Two electrons in an elliptic quantum dot in a magnetic field

Two electrons in a trap with frequencies 1 and 1.5, and a magnetic field of cyclotron frequency 1.5, have the relative Hamiltonian H = p² + ¼[1.5625x² + 2.8125y²] − 0.75L + λ/r on ℝ², in oscillator units, with λ = 6 and L the angular momentum. E₁ ≤ E₂ ≤ … are its triplet levels that are odd under inversion.

Bounds, including ρ, are rounded outwards (lower ones down, upper ones up), and the starting bound on E₁₀ is lowered by a further 0.001. Gaps come from the printed numbers.

At λ = 0 the modes have frequencies ½[√(2.5² + 1.5²) ∓ √(0.5² + 1.5²)], so the levels 0.667169(i + ½) + 2.248307(j + ½), with i + j odd, begin with 2.1249 at (1, 0), 3.4592 at (3, 0), 3.7060 at (0, 1), 4.7936 at (5, 0), 5.0404 at (2, 1), 6.1279 at (7, 0), 6.3747 at (4, 1), 6.6215 at (1, 2), 7.4623 at (9, 0) and 7.7091 at (6, 1). The tangent 6/r ≥ 9/2.41 − 3r²/2.41³ takes 0.8573 off each squared trap frequency, leaving modes 0.2308 and 1.9319. So E₁ ≥ 5.046 from 3.7344 + 1.5 × 0.2308 + 0.5 × 1.9319 and E₂ ≥ 5.508 from 3.7344 + 3.5 × 0.2308 + 0.5 × 1.9319.

Trial functions are rᵏ exp(ilθ) exp(−0.35r²), with θ the angle from the x axis and |l| ≤ k ≤ D. H sends rᵏ to (l² − k²)rᵏ⁻² + λrᵏ⁻¹ + (1.4k + 1.4 − 0.75l)rᵏ + (0.213125 − 0.3125 cos²θ)rᵏ⁺², and between l = −1, 1 and 3, cos²θ has diagonal 1/2, 1/2, 1/2 and couplings 1/4 and 1/4.

Levels rise with λ, and if Eₙ₊₁ ≥ ρ, a state with mean η < ρ and variance σ² proves Eₙ ≥ η − σ²/(ρ − η). So start from E₁₀ ≥ 7.708, and raise λ while the Ritz value of E₉ (D = 28) stays under that.
λ | Ritz values just below η | η − σ²/(ρ − η) | from here on
0.7 | 5.46, 6.35, 6.69, 7.07 | 7.6600 − (1.2×10⁻⁸)/(7.708 − 7.6600) | E₉ ≥ 7.659
1.6 | 5.39, 5.98, 6.64, 7.10 | 7.6208 − (1.3×10⁻¹³)/(7.659 − 7.6208) | E₈ ≥ 7.62
2.6 | 5.50, 5.76, 6.52, 6.95 | 7.5392 − (1.9×10⁻¹²)/(7.62 − 7.5392) | E₇ ≥ 7.539
4.2 | 5.41, 6.34, 6.46, 7.32 | 7.4549 − (3.2×10⁻¹⁰)/(7.539 − 7.4549) | E₆ ≥ 7.454
4.4 | 4.78, 5.51, 6.42, 6.58 | 7.4105 − (7.5×10⁻¹³)/(7.454 − 7.4105) | E₅ ≥ 7.41
5.8 | 5.44, 6.13, 6.93 | 7.3453 − (3.0×10⁻¹³)/(7.41 − 7.3453) | E₄ ≥ 7.345

At λ = 6, take ρ = 7.345. On the lowest three Ritz vectors, each negative eigenvalue μ of H − ρ against (H − ρ)² gives one of Lehmann's lower bounds ρ + 1/μ, from E₃ down. E₁'s gap is relative to its Coulomb shift 3.40.
D | functions | E₃ | E₂ | E₁ | σ² for E₁ | gap | time
4 | 12 | [6.24, 7.46] | [5.52, 6.53] | ≤ 5.609 | 0.11 | – | 10 ms
6 | 24 | [6.26, 7.42] | [5.53, 6.30] | ≤ 5.540 | 0.029 | – | 20 ms
8 | 40 | [6.40, 7.12] | [6.07, 6.24] | [5.5211, 5.5275] | 0.0049 | 0.19% | 20 ms
12 | 84 | [6.972, 7.006] | [6.22075, 6.22142] | [5.525969, 5.525995] | 4.4×10⁻⁵ | 0.00076% | 50 ms
16 | 144 | [7.00272, 7.00313] | [6.2212712, 6.2212754] | [5.525987386, 5.525987484] | 1.8×10⁻⁷ | 2.9×10⁻⁶% | 80 ms
Neither 3.4592 nor 5.508 could have served as Temple's ρ for E₁. E₁'s trial state has weights 0.0003, 0.0259, 0.5458, 0.3600, 0.0616, 0.0060, 0.0004 in l = −3, −1, 1, 3, 5, 7, 9, and under 0.0001 in each other l.